A particle in a wavy disc with the harmonics 1 and 6

A hard wall follows (1.5ρ cos t, ρ sin t), with ρ = 1 + 0.2 cos t + 0.05 cos 6t. Bound the lowest eigenvalue λ of the continuum −∇² inside.

Bounds, including those on the sums u and v, are rounded outwards (lower ones down, upper ones up). Percentages come from the printed bounds.

The area is 1.531875π, so Faber–Krahn gives λ ≥ 3.775. In polar coordinates, these two sums solve −∇²ψ = k²ψ exactly, for k = 1.98 and 2.07:

u = J₀(1.98r) + 0.41 J₁(1.98r) cos θ + 0.68 J₂(1.98r) cos 2θ + 0.17 J₃(1.98r) cos 3θ − 0.7 J₄(1.98r) cos 4θ − 0.2 J₅(1.98r) cos 5θ + 10 J₆(1.98r) cos 6θ
v = J₀(2.07r) + 0.52 J₁(2.07r) cos θ + 0.62 J₂(2.07r) cos 2θ + 0.29 J₃(2.07r) cos 3θ − J₄(2.07r) cos 4θ + 0.99 J₅(2.07r) cos 5θ + 4.5 J₆(2.07r) cos 6θ

Along the part of the wall that symmetry doesn't repeat, with each term rounded to three decimals and left out if that gives zero:

t | r, θ | u on the wall | v on the wall
0° | 1.875, 0.0° | −0.400 + 0.020 + 0.290 + 0.070 − 0.166 − 0.020 + 0.342 = 0.136 | −0.402 − 0.010 + 0.243 + 0.123 − 0.263 + 0.117 + 0.191 = −0.001
15° | 1.756, 10.1° | −0.377 + 0.059 + 0.294 + 0.056 − 0.107 − 0.010 + 0.120 = 0.035 | −0.395 + 0.041 + 0.256 + 0.101 − 0.171 + 0.058 + 0.068 = −0.042
30° | 1.563, 21.1° | −0.291 + 0.116 + 0.245 + 0.025 − 0.010 + 0.003 − 0.080 = 0.008 | −0.329 + 0.120 + 0.222 + 0.046 − 0.017 − 0.015 − 0.045 = −0.018
45° | 1.455, 33.7° | −0.217 + 0.130 + 0.126 − 0.009 + 0.057 + 0.007 − 0.085 = 0.009 | −0.264 + 0.145 + 0.116 − 0.017 + 0.094 − 0.042 − 0.049 = −0.017
60° | 1.317, 49.1° | −0.101 + 0.126 − 0.045 − 0.034 + 0.057 + 0.002 + 0.022 = 0.027 | −0.154 + 0.147 − 0.042 − 0.063 + 0.094 − 0.012 + 0.013 = −0.017
75° | 1.095, 68.1° | 0.128 + 0.086 − 0.191 − 0.024 − 0.001 − 0.002 + 0.013 = 0.009 | 0.074 + 0.106 − 0.183 − 0.046 − 0.002 + 0.012 + 0.007 = −0.032
90° | 0.950, 90.0° | 0.293 − 0.221 − 0.019 − 0.008 = 0.045 | 0.243 − 0.214 − 0.032 − 0.005 = −0.008
105° | 0.987, 111.9° | 0.250 − 0.089 − 0.168 + 0.019 − 0.001 + 0.001 + 0.007 = 0.019 | 0.199 − 0.111 − 0.162 + 0.036 − 0.002 − 0.007 + 0.004 = −0.043
120° | 1.088, 130.9° | 0.136 − 0.151 − 0.038 + 0.022 + 0.030 − 0.001 + 0.008 = 0.006 | 0.081 − 0.187 − 0.036 + 0.042 + 0.050 + 0.005 + 0.004 = −0.041
135° | 1.094, 146.3° | 0.129 − 0.191 + 0.102 + 0.005 + 0.022 − 0.002 − 0.018 = 0.047 | 0.074 − 0.236 + 0.097 + 0.010 + 0.037 + 0.012 − 0.010 = −0.016
150° | 1.081, 158.9° | 0.143 − 0.216 + 0.193 − 0.012 − 0.003 − 0.001 − 0.010 = 0.094 | 0.089 − 0.267 + 0.185 − 0.022 − 0.005 + 0.003 − 0.006 = −0.023
165° | 1.187, 169.9° | 0.028 − 0.214 + 0.270 − 0.028 − 0.032 + 0.002 + 0.015 = 0.041 | −0.027 − 0.260 + 0.256 − 0.052 − 0.053 − 0.011 + 0.008 = −0.139
180° | 1.275, 180.0° | −0.060 − 0.201 + 0.306 − 0.038 − 0.053 + 0.004 + 0.045 = 0.003 | −0.115 − 0.239 + 0.287 − 0.070 − 0.088 − 0.025 + 0.026 = −0.224

A fine grid with a bound on the second derivative proves u ≥ 0.0014 and v ≤ −0.0010 on the whole wall. As v(0) = 1, a nodal domain of v lies inside, so λ ≤ 2.07² = 4.2849. If u were negative somewhere inside, that nodal domain would have the level 1.98², and so by Faber–Krahn an area of at least 1.475π. For r ≤ 0.25, |Jₘ(x)| ≤ (x/2)ᵐ/m! gives u ≥ J₀(0.495) − 0.123 > 0. The remaining area 1.469375π is too small. So u is positive, and by Barta λ ≥ 1.98² = 3.9204. Linear programs for the coefficients, which must leave a margin for the gaps in the grid, give:

highest order | lower | upper | gap/upper | time
0 | 1.64 | 6.51 | 75% | 0.2 s
1 | 2.25 | 6.41 | 65% | 0.3 s
2 | 3.64 | 4.45 | 18% | 0.4 s
4 | 3.70 | 4.44 | 17% | 0.6 s
7 | 4.03 | 4.17 | 3.4% | 1.0 s
11 | 4.064 | 4.130 | 1.6% | 1.4 s
17 | 4.073 | 4.122 | 1.2% | 1.9 s

The best lower bound, 4.073, beats Faber–Krahn by 7.9%.